Coupled CH₃ and CD₃ tops in isopropylarsine

In isopropylarsine (SMILES CC(C)[AsH2]), with the dihedral H–C–As–(lone pair) near 60°, top 1 is a CH₃ on C and top 2 a CD₃ on C. Let φᵢ be top i's angle from the potential's minimum, right-handed about the bond that points out to it. With pᵢ = −i∂/∂φᵢ, yᵢ = 1 − cos 3φᵢ and sᵢ = sin 3φᵢ, the model on the torus is, in cm⁻¹,

H = 5.39p₁² + 2.76p₂² − 0.02p₁p₂ + 679y₁ + 626y₂ + 50y₁y₂ − 70s₁s₂.

The potential was fitted to MP2/def2-TZVP energies of relaxed structures (rms error 9 cm⁻¹), and the kinetic terms come from the moments of inertia; the rounded numbers define H. Each pᵢ is conserved modulo 3. Let E(σ₁,σ₂) be the lowest level with pᵢ ≡ σᵢ, and bound E(0,0), E(1,0), E(0,1), E(1,1) and E(1,−1) well enough to order them. All claims are about this model, not about experiment.

Bounds, including derived ones and the separated tops' levels, are rounded outwards (lower ones down, upper ones up), unless marked ≈. The percentage comes from the printed numbers.

First separate the tops, using −0.02p₁p₂ ≥ −0.01(p₁² + p₂²), 50y₁y₂ ≥ 0 and −70s₁s₂ ≥ −35(s₁² + s₂²). Then H ≥ h₁ + h₂, with h₁ = 5.38p₁² + 679y₁ − 35s₁² and h₂ = 2.75p₂² + 626y₂ − 35s₂². Plane waves with a bounded tail give their two lowest levels from below: h₁ has 119.291 and 353.199 for σ = 0, and 119.291 and 353.199 for σ = ±1; h₂ has 81.925 and 243.577 for σ = 0, and 81.925 and 243.577 for σ = ±1. The sum of the two tops' lowest levels bounds a sector's lowest level. The smaller sum with one top excited, β, bounds its next level.

In every sector the separable bound is 201.216, and β = 362.868.

Against the upper bound E(0,0) ≤ 211.920533 found below, this is 10.7 too low (5.0% of E(0,0), in 300 ms), whereas the product state closest to the last Ritz vector below gives E(0,0) ≤ 212.15, 0.23 higher. Switching on one coupling at a time (uncertified), −0.02p₁p₂ moves the level by −0.00017 and leaves a slack of 0.27; 50y₁y₂ moves the level by 0.33 and leaves a slack of 0.33; −70s₁s₂ moves the level by −0.24 and leaves a slack of 10.

In waves with pᵢ = σᵢ + 3kᵢ, the diagonal is the kinetic energy plus 1355, and the elements for a step in (p₁, p₂) are −364.5 for ±(3, 0), −338 for ±(0, 3), 30 for ±(3, 3) and −5 for ±(3, −3). Keep |kᵢ| ≤ M. The Ritz vector's mean and variance, evaluated exactly, go into Temple's inequality with β. In the table it first beats the separable bound at M = 4, where it is 212.505 − 630.68/(362.868 − 212.505) ≈ 208.31 for E(0,0). Differences between sectors are taken before the levels' bounds are rounded.

M | E(0,0) | E(1,0) − E(0,0) | E(0,1) − E(0,0) | E(1,1) − E(1,−1) | time
1 | no bound | no bound | no bound | no bound | –
2 | [19, 253] | [−244, 237] | [−239, 236] | [−252, 252] | 10 ms
3 | [183, 218] | [−37, 36] | [−36, 36] | [−40, 40] | 30 ms
4 | [208.3, 212.6] | [−4.6, 4.3] | [−4.8, 4.4] | [−6, 6] | 50 ms
5 | [211.62, 211.96] | [−0.36, 0.34] | [−0.43, 0.35] | [−0.47, 0.47] | 80 ms
6 | [211.905, 211.923] | [−0.018, 0.017] | [−0.025, 0.018] | [−0.027, 0.027] | 100 ms
7 | [211.92001, 211.92058] | [−0.0006, 0.0006] | [−0.0010, 0.0006] | [−0.0010, 0.0010] | 200 ms
8 | [211.920520, 211.920534] | [−1.2×10⁻⁵, 1.5×10⁻⁵] | [−2.5×10⁻⁵, 1.4×10⁻⁵] | [−2.6×10⁻⁵, 2.6×10⁻⁵] | 200 ms
9 | [211.920532, 211.920533] | [1.47×10⁻⁶, 1.88×10⁻⁶] | [−4.3×10⁻⁷, 2.2×10⁻⁷] | [−4.4×10⁻⁷, 4.4×10⁻⁷] | 300 ms
10 | [211.920532, 211.920533] | [1.6714×10⁻⁶, 1.6759×10⁻⁶] | [−4.3×10⁻⁹, 3.3×10⁻⁹] | [−6×10⁻⁹, 6×10⁻⁹] | 400 ms
11 | [211.920532, 211.920533] | [1.6736×10⁻⁶, 1.6738×10⁻⁶] | [8.93×10⁻¹⁰, 9.59×10⁻¹⁰] | [−4.8×10⁻¹¹, 4.8×10⁻¹¹] | 400 ms
12 | [211.920532, 211.920533] | [1.6736×10⁻⁶, 1.6737×10⁻⁶] | [9.3953×10⁻¹⁰, 9.3995×10⁻¹⁰] | [−3.1×10⁻¹³, 3.1×10⁻¹³] | 700 ms
13 | [211.920532, 211.920533] | [1.6736×10⁻⁶, 1.6737×10⁻⁶] | [9.3983×10⁻¹⁰, 9.3984×10⁻¹⁰] | [−1.5×10⁻¹⁵, 1.5×10⁻¹⁵] | 800 ms

The sign of E(1,0) − E(0,0) is fixed at M = 9, the sign of E(0,1) − E(0,0) is fixed at M = 11 and the sign of E(1,1) − E(1,−1) stays open. The splitting E(1,0) − E(0,0) is 50.173 to 50.177 kHz. For independent tops the splittings would add; here the mean of E(1,±1) departs from that by an amount in [−2.0×10⁻¹⁵, 2.0×10⁻¹⁵].

Gaps and ratios use the printed bounds unless stated. Intermediate decimals and uncertified values are each rounded from full precision. The conclusions use the row M = 13.